Temple and Schur bounds for Cr₄ as a square with coupled diagonals

All 4 sites are Cr³⁺ (s = 3/2). H = Σ J Sᵢ·Sⱼ over 6 bonds (model values, cm⁻¹):
J = 12 on 1–3, 2–4
J = 6 on 2–3
J = 4 on 1–2, 1–4, 3–4
Bound E(S), the lowest energy of total spin S, and find the ground state's spin.

Bounds are rounded outwards (lower ones down, upper ones up), and the terms of Schur's sum are rounded up. Errors and differences come from the printed numbers.

With S(…) summing spins, H is H₀ = 12 S₁·S₃ + 12 S₂·S₄ + 4 S(1,3)·S(2,4) plus V = 2 S₂·S₃. If S(1,3) and S(2,4) have spins a and b, H₀ has Kambe's levels ε = 4 a(a+1) + 4 b(b+1) + 2 S(S+1) − 90. Also 2 S₂·S₃ ≥ −2×(3/2)×(3/2 + 1) = −7.5.

By Weyl, a sector's nth level is at least its nth ε − 7.5; ρ is this bound for n = 2. Its first Kambe state has ⟨H⟩ = η ≥ E, where each bond of V adds J × projection factors × the dot product of the groups it joins. V's squared elements w to other states follow from 6j symbols, and only nonzero ones are listed. Temple gives E ≥ η − Σw/(ρ − η) if η < ρ. The Schur complement gives E ≥ L if L < ρ and Σ w/(ε − 7.5 − L) ≤ η − L.

S = 0, 4 multiplets: (a, b) = (0, 0) at ε = −90, (1, 1) at −74, (2, 2) at −42, (3, 3) at 6.
  η = −90 + 0 = −90, and ρ = −81.5.
  To (1, 1) at −74: w = 2²×75/16 = 18.75
  Temple: E ≥ −90 − 18.75/8.5 ≥ −92.21.
  Schur: L = −91.82 works, as 18.75/10.32 ≤ 1.81687 ≤ 1.82.

S = 1, 9 multiplets: (a, b) = (0, 1) at ε = −78, (1, 0) at −78, (1, 1) at −70, (1, 2) at −54, …
  η = −78 + 0 = −78. The lowest ε is degenerate, so Weyl's E ≥ −85.5 stands.

Diagonalization certifies −91.17435 ≤ E(0) ≤ −91.17434. Errors from that upper end, relative to η − E ≈ −90 + 91.17434 = 1.17434, with Schur and Ritz keeping the lowest Kambe states exactly:
  Weyl: ≥ −97.5 (539%)
  Temple: ≥ −92.21 (88%)
  1 state: ≥ −91.82 (55%), ≤ −90 (100%)
  2 states: ≥ −91.1759 (0.13%), ≤ −91.160 (1.2%)
  3 states: ≥ −91.17435 (<0.01%), ≤ −91.17433 (<0.01%)
Second-order perturbation theory, −90 − 18.75/16 ≈ −91.1719, is too high by 0.21% of η − E.

For other spins Weyl gives E(2) ≥ −69.5 from (1, 1), E(3) ≥ −41.5 from (1, 2), E(4) ≥ −9.5 from (2, 2), and no less for the rest. So S = 0 is lowest, by between −85.5 + 91.17434 = 5.67434 and −78 + 91.17435 = 13.17435 cm⁻¹.